Laser alignment of chlorodifluoroborane at 50 GW/cm²

Treat chlorodifluoroborane (SMILES FB(F)Cl) as a rigid rotor with polarizabilities 5.18, 4.18 and 3.59 Å³ along its principal axes of inertia a, b and c (B3LYP/def2-TZVPPD), in a linearly polarized, nonresonant laser. With no angular momentum about the polarization, a state is a function of the polarization's direction n = (x, y, z) in that frame. In GHz, with L = −i n×∇ on the unit sphere, rounded rotational constants, a coupling of 0.3163 per Å³·GW/cm² and an isotropic shift dropped,

H = 10.4 L_x² + 4.65 L_y² + 3.21 L_z² − 25.1x² − 9.3y².

Ignoring nuclear spin, bound the ground level E, the distance δ to the lowest level that is odd under n → −n, and the alignment ⟨x²⟩. All claims are about this model, not about experiment.

Bounds, including derived ones, are rounded outwards (lower ones down, upper ones up). Percentages come from the printed numbers.

Write X = x², Y = y² and Z = z², so that X + Y + Z = 1. Since ‖(iL_x − w·yz)ψ‖² ≥ 0, L_x² ≥ w(Z − Y) − w²YZ for any real w, and cyclically for the other axes. The choices w = (−0.21, 1.6, −1.55) give

10.4 L_x² ≥ −2.184(Z − Y) − 0.45864YZ,
4.65 L_y² ≥ 7.44(X − Z) − 11.904ZX,
3.21 L_z² ≥ −4.9755(Y − X) − 7.712025XY,

so H ≥ U ≈ −12.685X − 12.092Y − 9.624Z − 0.459YZ − 11.904ZX − 7.712XY. A quadratic on a triangle is lowest at a corner, or at a stationary point of an edge or of the inside. The corners give −12.685, −12.092 and −9.624, and the stationary points −14.327 at (0.629, 0, 0.371), −14.327 at (0.538, 0.462, 0) and −14.327 at (0.562, 0.339, 0.098). Hence E ≥ −14.33, where the potential alone gives −25.1.

The table shows what each square is worth, with the other w's optimized again. If the w's add to zero, U is the local energy of the exponential of a quadratic form, as in Barta's method. Slack is the distance to the best upper bound below, −13.255998367, relative to the zero-point energy 11.8.

choice | bound | slack
all three free | −14.33 | 9.1%
sum zero: (−0.156, 1.64, −1.484) | −14.35 | 9.3%
without 10.4 L_x² | −14.46 | 10%
without 4.65 L_y² | −17.24 | 34%
without 3.21 L_z² | −16.16 | 25%

Here the third free parameter gains almost nothing over Barta's form.

From above, a constant has energy −34.4/3, so E ≤ −11.46, too high by 15% of the zero-point energy. To converge, keep the spherical harmonics of one parity up to degree J (Ritz's upper bound), and among the rest replace the potential by −25.1. That lowers H and leaves only degree J + 2 coupled, while higher degrees lie above 3.21(J + 4)(J + 5) − 25.1.

J (even, odd) | E | odd level | δ | time
0, 1 | [−14.4, −11.4] | [−9.97, −9.05] | [1.4, 5.4] | 8 ms
2, 3 | [−13.261, −13.228] | [−9.7563, −9.7519] | [3.471, 3.510] | 10 ms
4, 5 | [−13.256003, −13.255940] | [−9.7558501, −9.7558455] | [3.50008, 3.50016] | 10 ms
6, 7 | [−13.255998403, −13.255998367] | [−9.7558498504, −9.7558498478] | [3.50014, 3.50015] | 10 ms

This passes the three squares at J = 2. Without the laser δ would be 7.86, so it is now 0.45 of that. E is concave in the coefficient 25.1 of −x², with slope −⟨x²⟩. It is at least −13.10433 at 24.8 and −13.40847 at 25.4, and at most −13.25599 midway. So (−13.10433 + 13.25599)/0.3 ≤ ⟨x²⟩ ≤ (−13.25599 + 13.40847)/0.3, and the a axis of chlorodifluoroborane has 0.5055 ≤ ⟨x²⟩ ≤ 0.5083. The last Ritz state has means (0.507, 0.256, 0.237) for (X, Y, Z), uncertified.

Gaps and ratios use the printed bounds unless stated. Intermediate decimals and uncertified values are each rounded from full precision.